Particular solutions in a convex pentagon

The vertices are A(0, 0), B(8, 0), C(7, 2), D(1, 2) and E(0, 1), anticlockwise. Enclose the lowest eigenvalues of the continuum −∇² with hard walls.

Bounds are rounded outwards (lower ones down, upper ones up), and the relative error ε is rounded up.

In polar coordinates about a corner, with θ = 0 on the next side and continuous across the polygon, write [ν] = J_ν(1.63r) sin νθ. If ν is a multiple of 180°/angle, this vanishes on both adjacent sides. The sum u of the terms below solves −∇²u = 1.63²u exactly, and is fitted to be small on the walls. Every fit starts from an accurate finite-element estimate of the level.

corner | angle | terms | r, θ at (4, 1) | value there
A | 90° | 0.62[2] + 0.88[4] | 4.123, 14.0° | 0.0741
B | 63.43° | 0.31[2.838] − 0.33[5.675] | 4.123, 49.4° | 0.0831
C | 116.57° | 0.89[1.544] + 0.94[3.088] + 1.36[4.633] | 3.162, 18.4° | 0.6457
D | 135° | 0.63[4/3] − 0.75[8/3] + 0.54[4] − 0.37[16/3] | 3.162, 116.6° | 0.3628
E | 135° | 0.34[4/3] + 0.48[8/3] − 0.03[4] − 0.49[16/3] | 4.000, 90.0° | −0.1645

side | u at its midpoint, corner by corner | proved bound on its size along the side
AB | 0.1509 + 0.0169 − 0.1555 = 0.0123 | 0.013
BC | 0.0726 − 0.0228 − 0.0504 = −0.0006 | 0.0027
CD | −0.0642 − 0.0203 + 0.0891 = 0.0046 | 0.0093
DE | 0.1008 − 0.0310 − 0.0660 = 0.0038 | 0.0093
EA | −0.0061 + 0.0398 − 0.0242 = 0.0095 | 0.012

On the disc of radius 1 about (4, 1), the angular mean of u is 1.001 J₀(1.63r), whose square integrates to 1.001²π×1²(J₀² + J₁²), with J₀ = 0.438 and J₁ = 0.573 at the rim. So ‖u‖ ≥ 1.27. Then ε = (wall maximum)√area/‖u‖ ≤ 0.013√14.5/1.27 ≤ 0.039, and Moler–Payne puts a level between 1.63²/(1 ± ε), in [2.55, 2.77]. It is λ₁, since finite elements prove λ₂ ≥ 3.22. Longer sums, with the wavenumber refitted, give:

terms | relative error ε | lower | upper | time
16 | 0.033 | 2.56 | 2.75 | 0.2 s
24 | 0.0042 | 2.652 | 2.675 | 0.3 s
32 | 0.00028 | 2.6628 | 2.6644 | 0.3 s
40 | 6.3×10⁻⁵ | 2.66343 | 2.66377 | 0.3 s
48 | 1.4×10⁻⁵ | 2.663562 | 2.663638 | 0.4 s

With one corner left out and all 32 terms placed at the others, ε is 0.029 without D (ν = 4/3), 0.014 without C (ν = 1.544), 0.0096 without E (ν = 4/3), 0.00078 without B (ν = 2.838) and 0.00054 without A (ν = 2).

Higher levels are enclosed in the same way, and numbered by finite-element bounds on their neighbours.

level | the one before ≤ | the next ≥ | ε, 48 terms | enclosure
2 | 2.67 | 4.17 | 1.3×10⁻⁵ | 3.249344 to 3.249430
3 | 3.25 | 5.47 | 6.5×10⁻⁵ | 4.21555 to 4.21610
4 | 4.22 | 7.08 | 0.00034 | 5.5442 to 5.5481